Local energies for the quantum dimer model on a graph of twelve sites and 15 bonds

The bonds ⟨ij⟩ are 1–2, 1–3, 2–4, 3–4, 3–5, 4–6, 5–6, 5–7, 6–8, 7–8, 7–9, 8–10, 9–10, 10–11, 11–12. The states are the coverings of all sites by disjoint bonds. Each way of re-pairing two dimers has amplitude −t, and adds v to the energy of the covering that allows it. Enclose the lowest eigenvalue E₀ for
  (a) t = 1; v = −3
  (b) t = 2; v = 1
  (c) t = 1; v = −2

Bounds are rounded outwards (lower ones down, upper ones up). Percentages come from the rounded numbers as printed.

(a) No off-diagonal element is positive, so by Perron–Frobenius some ground state is nonnegative and has every symmetry. The amplitudes are ψ₁ on [1–2 3–4 5–6 7–8 9–10 11–12], ψ₂ on [1–2 3–4 5–6 7–9 8–10 11–12], ψ₃ on [1–2 3–4 5–7 6–8 9–10 11–12], ψ₄ on [1–2 3–5 4–6 7–8 9–10 11–12], ψ₅ on [1–2 3–5 4–6 7–9 8–10 11–12], ψ₆ on [1–3 2–4 5–6 7–8 9–10 11–12], ψ₇ on [1–3 2–4 5–6 7–9 8–10 11–12], ψ₈ on [1–3 2–4 5–7 6–8 9–10 11–12]. On the amplitudes, H acts as
  (Hψ)₁ = −12ψ₁ − ψ₂ − ψ₃ − ψ₄ − ψ₆
  (Hψ)₂ = −ψ₁ − 9ψ₂ − ψ₅ − ψ₇
  (Hψ)₃ = −ψ₁ − 6ψ₃ − ψ₈
  (Hψ)₄ = −ψ₁ − 6ψ₄ − ψ₅
  (Hψ)₅ = −ψ₂ − ψ₄ − 6ψ₅
  (Hψ)₆ = −ψ₁ − 9ψ₆ − ψ₇ − ψ₈
  (Hψ)₇ = −ψ₂ − ψ₆ − 6ψ₇
  (Hψ)₈ = −ψ₃ − ψ₆ − 6ψ₈
The row sums are −16, −12, −8, −8, −8, −12, −8, −8, so E₀ ≥ −16 (Gershgorin).

For any positive ψ, the lowest level is a weighted average of the entry-by-entry ratios Hψ/ψ, as the overlap of ψ with that nonnegative ground state shows. So the least ratio is a lower bound (Barta), while ⟨H⟩ is an upper bound. ψ = (6, 2, 1, 1, 1, 2, 1, 1) gives Hψ = (−78, −26, −13, −13, −9, −26, −10, −9), with ratios −13, −13, −13, −13, −9, −13, −10, −9. The least gives E₀ ≥ −13, and ⟨H⟩ = (−468 − 52 − 13 − 13 − 9 − 52 − 10 − 9)/(36 + 4 + 1 + 1 + 1 + 4 + 1 + 1) = −626/49 ≤ −12.7755.

ψ = (90, 27, 14, 14, 6, 27, 8, 6) gives Hψ = (−1162, −347, −180, −180, −77, −347, −102, −77), with ratios of about −12.91, −12.85, −12.86, −12.86, −12.83, −12.85, −12.75, −12.83. The least gives E₀ ≥ −581/45 ≥ −12.9112, and ⟨H⟩ = (−104580 − 9369 − 2520 − 2520 − 462 − 9369 − 816 − 462)/(8100 + 729 + 196 + 196 + 36 + 729 + 64 + 36) ≤ −12.8988.

Hence −12.9112 ≤ E₀ ≤ −12.8988, a gap of 1.4% of the trial energy's depth below the best unsymmetrized configuration (at −12). Numerically (uncertified) E₀ ≈ −12.8990, so the lower bound has 98% of the slack.

(b) Now
  (Hψ)₁ = 4ψ₁ − 2ψ₂ − 2ψ₃ − 2ψ₄ − 2ψ₆
  (Hψ)₂ = −2ψ₁ + 3ψ₂ − 2ψ₅ − 2ψ₇
  (Hψ)₃ = −2ψ₁ + 2ψ₃ − 2ψ₈
  (Hψ)₄ = −2ψ₁ + 2ψ₄ − 2ψ₅
  (Hψ)₅ = −2ψ₂ − 2ψ₄ + 2ψ₅
  (Hψ)₆ = −2ψ₁ + 3ψ₆ − 2ψ₇ − 2ψ₈
  (Hψ)₇ = −2ψ₂ − 2ψ₆ + 2ψ₇
  (Hψ)₈ = −2ψ₃ − 2ψ₆ + 2ψ₈
The row sums are −4, −3, −2, −2, −2, −3, −2, −2, so E₀ ≥ −4.

ψ = (3, 3, 2, 2, 2, 3, 3, 2) gives Hψ = (−8, −7, −6, −6, −6, −7, −6, −6), with ratios of about −2.67, −2.33, −3, −3, −3, −2.33, −2, −3. The least gives E₀ ≥ −3, and ⟨H⟩ = (−24 − 21 − 12 − 12 − 12 − 21 − 18 − 12)/(9 + 9 + 4 + 4 + 4 + 9 + 9 + 4) = −33/13 ≤ −2.5384.

ψ = (12, 11, 9, 9, 9, 11, 10, 9) gives Hψ = (−32, −29, −24, −24, −22, −29, −24, −22), with ratios of about −2.67, −2.64, −2.67, −2.67, −2.44, −2.64, −2.4, −2.44. The least gives E₀ ≥ −8/3 ≥ −2.6667, and ⟨H⟩ = (−384 − 319 − 216 − 216 − 198 − 319 − 240 − 198)/(144 + 121 + 81 + 81 + 81 + 121 + 100 + 81) = −209/81 ≤ −2.5802.

Hence −2.6667 ≤ E₀ ≤ −2.5802, a gap of 1.9% of the trial energy's depth below the best unsymmetrized configuration (at 2). Numerically E₀ ≈ −2.5824, so the lower bound has 97% of the slack.

(c) Now
  (Hψ)₁ = −8ψ₁ − ψ₂ − ψ₃ − ψ₄ − ψ₆
  (Hψ)₂ = −ψ₁ − 6ψ₂ − ψ₅ − ψ₇
  (Hψ)₃ = −ψ₁ − 4ψ₃ − ψ₈
  (Hψ)₄ = −ψ₁ − 4ψ₄ − ψ₅
  (Hψ)₅ = −ψ₂ − ψ₄ − 4ψ₅
  (Hψ)₆ = −ψ₁ − 6ψ₆ − ψ₇ − ψ₈
  (Hψ)₇ = −ψ₂ − ψ₆ − 4ψ₇
  (Hψ)₈ = −ψ₃ − ψ₆ − 4ψ₈
The row sums are −12, −9, −6, −6, −6, −9, −6, −6, so E₀ ≥ −12.

ψ = (4, 2, 1, 1, 1, 2, 1, 1) gives Hψ = (−38, −18, −9, −9, −7, −18, −8, −7), with ratios −9.5, −9, −9, −9, −7, −9, −8, −7. The least gives E₀ ≥ −19/2 = −9.5, and ⟨H⟩ = (−152 − 36 − 9 − 9 − 7 − 36 − 8 − 7)/(16 + 4 + 1 + 1 + 1 + 4 + 1 + 1) = −264/29 ≤ −9.1034.

ψ = (17, 7, 4, 4, 3, 7, 3, 3) gives Hψ = (−158, −65, −36, −36, −23, −65, −26, −23), with ratios of about −9.29, −9.29, −9, −9, −7.67, −9.29, −8.67, −7.67. The least gives E₀ ≥ −158/17 ≥ −9.2942, and ⟨H⟩ = (−2686 − 455 − 144 − 144 − 69 − 455 − 78 − 69)/(289 + 49 + 16 + 16 + 9 + 49 + 9 + 9) = −2050/223 ≤ −9.1928.

Hence −9.2942 ≤ E₀ ≤ −9.1928, a gap of 8.5% of the trial energy's depth below the best unsymmetrized configuration (at −8). Numerically E₀ ≈ −9.2164, so the lower bound has 77% of the slack.